Moment bounds for a ligand-bridged chain of ions of spin 1/2, 1 and 1/2, with an extra electron

The cluster has six orbitals and nine electrons, with model parameters in eV:
- ions A and C: orbital d₁ at ε = −2; U = 5
- ligands L and M: orbital p at ε = 0; no interaction
- ion B: orbitals d₁ and d₂ at ε = −5.4; U = 5, J = 0.8
Each atom has Σ εᵢnᵢ + U Σ nᵢ↑nᵢ↓, plus Kanamori's (U − 5J/2)nᵢnⱼ − 2J Sᵢ·Sⱼ + J(c†ᵢ↑c†ᵢ↓cⱼ↓cⱼ↑ + h.c.) for each pair of its orbitals. The hopping −t Σσ (c†ᵢσ cⱼσ + h.c.) has t = 0.8 for A(d₁)–L(p), B(d₁)–L(p), B(d₁)–M(p) and C(d₁)–M(p).

E(S) is this finite model's lowest energy with total spin S, measured from −9.2 eV, the rounded minimum without hopping. Do high-degree operators on single atoms or bilinears between atoms give the better lower bound?

Bounds are rounded outwards (lower ones down, upper ones up). Gaps and percentages come from the printed numbers, and those marked ≤ are rounded up.

Writing n(s) for n electrons with spin s, the interacting atoms have these lowest energies at and near their fillings:
- A and C: 0(0) at 0; 1(1/2) at −2; 2(0) at 1
- B: 1(1/2) at −5.4; 2(0) at −6.6; 2(1) at −8.2; 3(1/2) at −5.2

Without hopping, a lowest state has 1(1/2) on A, 2(0) on L, 2(1) on B, 2(0) on M and 2(0) on C, at −2 − 8.2 + 1. With it, numerical eigenvectors give E(1/2) ≤ −0.7533 and E(3/2) ≤ −0.7420. For certified lower bounds we minimize ⟨H⟩ over symmetric moments that make ⟨X†Y⟩ positive semidefinite for X and Y in one list for the whole cluster, in a state annihilated by Σnᵢ − 9, by the total Sᶻ − S and S⁺, and by operators that lead to an impossible sector. The list always has 1, c, c† and the bilinears within each atom.

One route adds the bilinears between atoms, which gives the D, Q and G conditions. The other makes each interacting atom's density matrix positive, and adds the spin-½ parts of its cubic operators c†cc and quintic ones c†c†ccc, with adjoints, in which just one orbital, a hopping one, appears an odd number of times. For example, with B's orbitals numbered in order, the commutator of c₁↑ with that atom's energy is −5.4c₁↑ + 5n₁↓c₁↑ + 2.6n₂↑c₁↑ + 3.4n₂↓c₁↑ − 0.8S⁻₂c₁↓ + 0.8c†₁↓c₂↓c₂↑. Spin dressing adds Sᶻc↑ + S⁻c↓, with an ion's spin and another atom's hopping electron.

constraints | moments for each S | seconds | E(1/2) ≥ | E(3/2) ≥ | gap/|E(1/2)|
atomic density matrices | 81, 81 | 0.1 | −1.277 | −0.7421 | 70%
those + cubic | 115, 115 | 0.2 | −0.904 | −0.7421 | 20%
those + cubic + quintic | 139, 139 | 0.3 | −0.863 | −0.7421 | 15%
DQG | 314, 314 | 0.5 | −0.923 | −0.7421 | 23%
DQG + atomic density matrices | 319, 319 | 1 | −0.8159 | −0.7421 | 8.3%
both routes | 353, 353 | 1.1 | −0.7929 | −0.7421 | 5.3%
both + spin dressing | 506, 506 | 2.7 | −0.7707 | −0.7421 | 2.3%

For the doublet, which hopping takes down to −0.753 eV, DQG leaves 1.5 times the gap that the atomic route does. The trial states put the quartet 11.3 meV above the doublet, and the table proves at least 11.2 meV. These are some uncertified optimal moments for S = 1/2, each rounded on its own, where a hop is Σσ (c†c + h.c.).

mean of | first row | with cubic | DQG | last row | trial state, symmetrized
electrons in A(d₁) | 1.165 | 1.288 | 1.318 | 1.347 | 1.420
electrons in L(p) | 1.835 | 1.877 | 1.914 | 1.891 | 1.895
electrons in B(d₁) | 1.000 | 1.237 | 1.280 | 1.289 | 1.370
electrons in B(d₂) | 2.000 | 1.434 | 1.256 | 1.236 | 1.000
spin squared on A | 0.626 | 0.533 | 0.511 | 0.489 | 0.434
spin squared on B | 0.750 | 1.161 | 1.281 | 1.310 | 1.524
hop A(d₁)–L(p) | 0.680 | 0.516 | 0.426 | 0.466 | 0.439
hop L(p)–B(d₁) | 0.736 | 0.518 | 0.344 | 0.459 | 0.444
spin product of A and B | −0.310 | −0.379 | −0.350 | −0.309 | −0.304

Scaling every hopping changes the comparison as follows, leaving out S = 3/2 (within 1 meV throughout).

S | factor | E(S) ≤ | with cubic | gap | DQG | gap
1/2 | 0.25 | −0.0506 | −0.0612 | 21% | −0.360 | 611%
1/2 | 0.5 | −0.1990 | −0.2408 | 21% | −0.467 | 135%
1/2 | 2 | −2.9050 | −3.037 | 4.5% | −2.9079 | 0.10%
1/2 | 4 | −9.14648 | −9.2389 | 1.0% | −9.14650 | ≤0.01%